The magnetization curve of the spin-½ Heisenberg ladder with unequal diagonals

Each cell n ∈ ℤ has spins aₙ and bₙ of length ½ (ħ = 1), and

H = H₀ − h Sᶻ_total, with H₀ = Σₙ [aₙ·aₙ₊₁ + bₙ·bₙ₊₁ + 0.5 aₙ·bₙ + 0.25 aₙ·bₙ₊₁ + 0.75 bₙ·aₙ₊₁].

Bound M, the ground state's Sᶻ per cell, for h ≥ 0.

Bounds on energies, M and h are rounded outwards (lower ones down, upper ones up). Widths come from the printed bounds.

Let e(h) be the ground-state energy per cell. At h = 0.75, the translates of

K = 0.5 a₁·a₂ + 0.5 a₂·a₃ + b₁·b₂ + 0.06 a₁·b₁ + 0.44 a₂·b₂ + 0.25 a₁·b₂ + 0.54 b₁·a₂ + 0.21 b₂·a₃ − 0.12 aᶻ₁ − 0.51 aᶻ₂ − 0.12 aᶻ₃ − 0.36 bᶻ₁ − 0.39 bᶻ₂

add up to H. The lowest sectors of K begin at −0.155 for total Sᶻ = −3/2 (5 states), −1.328 for −½ (10), −1.332 for ½ (10) and −0.905 for 3/2 (5). So e(0.75) ≥ −1.332.

Below, L ≤ e comes in the same way from clusters of up to eleven spins, with optimized weights. These are separate certificates, which are not printed, and L(0.75) = −1.065 improves on the bound from K. A matrix-product state with ⟨H₀⟩ ≤ ε and magnetization m (both rounded safely) gives e ≤ U = ε − hm, rounded up. Reversing all spins shows that M ≥ 0 for h > 0. A ground state at h is a trial state at h′, so (h′ − h)M ≤ U(h) − L(h′), and the best h′ on each side gives the last column. A cluster certificate proves M = 1 for h > 3.001.

h | ε | m | U | L | proved M
0 | −0.9891 | 0 | −0.9891 | −1.016 | within ±0.100
0.25 | −0.9891 | 0 | −0.9891 | −1.022 | 0 to 0.16
0.5 | −0.9586 | 0.0791 | −0.9981 | −1.039 | 0 to 0.22
0.75 | −0.9176 | 0.145 | −1.0263 | −1.065 | 0.01 to 0.28
1 | −0.8611 | 0.2095 | −1.0706 | −1.106 | 0.06 to 0.34
1.25 | −0.7855 | 0.2766 | −1.1312 | −1.166 | 0.13 to 0.41
1.5 | −0.687 | 0.3482 | −1.2093 | −1.238 | 0.20 to 0.48
1.75 | −0.5611 | 0.4256 | −1.3059 | −1.332 | 0.27 to 0.56
2 | −0.4033 | 0.5097 | −1.4227 | −1.445 | 0.36 to 0.64
2.25 | −0.2116 | 0.5998 | −1.5611 | −1.581 | 0.46 to 0.72
2.5 | 0.0112 | 0.6936 | −1.7228 | −1.739 | 0.56 to 0.80
2.75 | 0.2764 | 0.7945 | −1.9084 | −1.921 | 0.67 to 0.87
3 | 0.87501 | 1 | −2.12499 | −2.12501 | 0.81 to 1
3.25 | 0.875 | 1 | −2.375 | −2.375 | 1

The trial states stay at m ≈ 0 from h = 0 to 0.25, but with U − L up to 0.0329 there, M is held only loosely. The trial state at h = 0 has, averaged over n, ⟨aₙ·aₙ₊₁⟩ = −0.398, ⟨bₙ·bₙ₊₁⟩ = −0.398, ⟨aₙ·bₙ⟩ = 0.204, ⟨aₙ·bₙ₊₁⟩ = −0.168 and ⟨bₙ·aₙ₊₁⟩ = −0.338.

At h = 0.25, the rows 0 and 0.75 give (−1.016 + 0.9891)/0.25 ≤ M ≤ (−0.9891 + 1.065)/0.5. That interval depends on the cluster (a run of sites in the order a₁, b₁, a₂, …) as follows.

best of up to three clusters of each length, by the sum of both L | L(0) | L(0.75) | M(0.25) | width, as a part of saturation | time
a₁…b₂ | −1.537 | −1.537 | 0 to 1 | 100% | 0.02 s
a₁…a₃ | −1.285 | −1.332 | 0 to 0.69 | 69% | 0.05 s
a₁…b₃ | −1.073 | −1.139 | 0 to 0.30 | 30% | 0.06 s
a₁…a₄ | −1.068 | −1.125 | 0 to 0.28 | 28% | 0.1 s
b₁…a₅ | −1.067 | −1.097 | 0 to 0.22 | 22% | 0.6 s
a₁…a₅ | −1.038 | −1.087 | 0 to 0.20 | 20% | 2 s
a₁…b₅ | −1.018 | −1.074 | 0 to 0.17 | 17% | 4 s
first table (up to 11 spins) | −1.016 | −1.065 | 0 to 0.16 | 16% | 9 s

The rounded table can't prove an exactly flat plateau, but it limits how wide one can be. A state of magnetization M has ⟨H₀⟩ ≥ L + hM for every row of the first table. To be a ground state it must lie at or below every trial energy, which is possible only between the fields listed here for chosen values of M.

M | ⟨H₀⟩ ≥ | lowest h | highest h
0 | −1.016 | 0 | (−0.9176 + 1.016)/0.145 ≤ 0.68
1/2 | −0.445 | (−0.445 + 0.687)/(0.5 − 0.3482) ≥ 1.59 | (−0.2116 + 0.445)/(0.5998 − 0.5) ≤ 2.34